Planar squeezing of a spin 4: bounds from sums of squares

How closely can a spin have both S_x = 4 and S_y = 0? The mean of (S_x − 4)² + 2 S_y² is that of H + 16. On the 9 states of S = 4, with [S_x, S_y] = iS_z,
H = S_x² + 2 S_y² − 8 S_x.
Bound the lowest eigenvalue E.

Bounds are rounded outwards (lower ones down, upper ones up). Gaps and percentages come from the printed numbers, unless stated otherwise.

A coherent state along the unit vector n has ⟨S_x²⟩ = 14 n_x² + 2, so ⟨H⟩ = 14 n_x² + 28 n_y² − 32 n_x + 6. At n = (1, 0, 0), E ≤ −12.00. At the unrounded minimum the curvatures of ⟨H⟩/S are 1.000 and 15.00, so harmonic fluctuations would lower its −12.000 by (√15.00 − √1.000)²/4, to −14.064 (uncertified). With m the projection on the unrounded best n, the states m = 3 and 2 lie 8.00 and 16.0 above m = 4, and |⟨4|H|2⟩| ≈ 5.29. Mixing m ≥ 2 gives E ≤ −13.591 and m ≥ 0 gives E ≤ −13.843.

Berezin–Lieb. H is an integral over coherent-state projectors, which resolve the identity, of a function found by S_x → 5 n_x and S_x² → 5·5.5 n_x² − 2.5. So E is at least that function's minimum on the sphere. The function is 27.5 n_x² + 55 n_y² − 40 n_x − 7.5. Completing squares, E ≥ −7.5 − 20²/27.5 ≥ −22.05.

Real squares. No multiple of the Casimir S_x² + S_y² + S_z² = 20 is needed. Completing each square, E ≥ 0 − 4² ≥ −16.00. Equality would need the sharp values S_x = 4 and S_y = 0, against ΔS_y ΔS_z ≥ |⟨S_x⟩|/2 = 2.

Complex squares are positive too, and bring in the commutators:
A = 1.1 S_x − 3.775, A†A = 1.21 S_x² − 8.305 S_x + 14.250625,
B = 0.1 S_z − 0.45 iS_y, B†B = 0.2025 S_y² + 0.01 S_z² − 0.045 S_x.
With 0.1 times the Casimir,
H + 2 = 1.1 S_x² + 2.1 S_y² + 0.1 S_z² − 8 S_x = A†A/1.1 + B†B/0.1 + r S_y² − 3.775²/1.1,
where r = 2.1 − 0.45²/0.1 ≈ 0.075 > 0. So E ≥ −2 − 3.775²/1.1 ≥ −14.96.

Diagonalization gives E ≤ −13.86030, which is about 1.86 below the best coherent state's −12.000. Gaps are shares of that 1.86. The ground state's unrounded moments give ⟨A†A/1.1⟩ ≈ 0.69, ⟨B†B/0.1⟩ ≈ 0.34 and ⟨r S_y²⟩ ≈ 0.058. The harmonic estimate is too low by 11%. The best sums of squares of polynomials of degree d in the spin give these bounds, beside the (uncertified) moments of their dual solutions. Each row has its own certificate, which isn't printed, so d = 1 can beat the rounded squares above.
d | operators | E ≥ | gap | ⟨S_x²⟩ | ⟨S_y²⟩ | ⟨S_z²⟩ | ⟨S_x⟩ | time
1 | 4 | −14.92679 | 57% | 11.76 | 0.37 | 7.87 | 3.43 | 20 ms
2 | 9 | −13.86071 | 0.022% | 14.53 | 0.77 | 4.70 | 3.74 | 50 ms
3 | 16 | −13.86031 | 0.00054% | 14.54 | 0.77 | 4.69 | 3.74 | 0.1 s
exact | – | −13.86031 | – | 14.54 | 0.77 | 4.69 | 3.74 | –

For other spins, with the linear terms multiplied by S/4, the energy, that scale and each method's gap are below. The row S = 4 uses the figures above, and the others unrounded ones.
S | E ≤ | scale | Berezin–Lieb | real squares | d = 1 | d = 2
2 | −2.71 | 0.718 | 726% | 179% | 102% | ≤0.01%
4 | −13.86 | 1.86 | 440% | 115% | 57% | 0.022%
8 | −60.45 | 4.45 | 307% | 80% | 36% | 0.040%
16 | −250.15 | 10.2 | 237% | 57% | 23% | 0.053%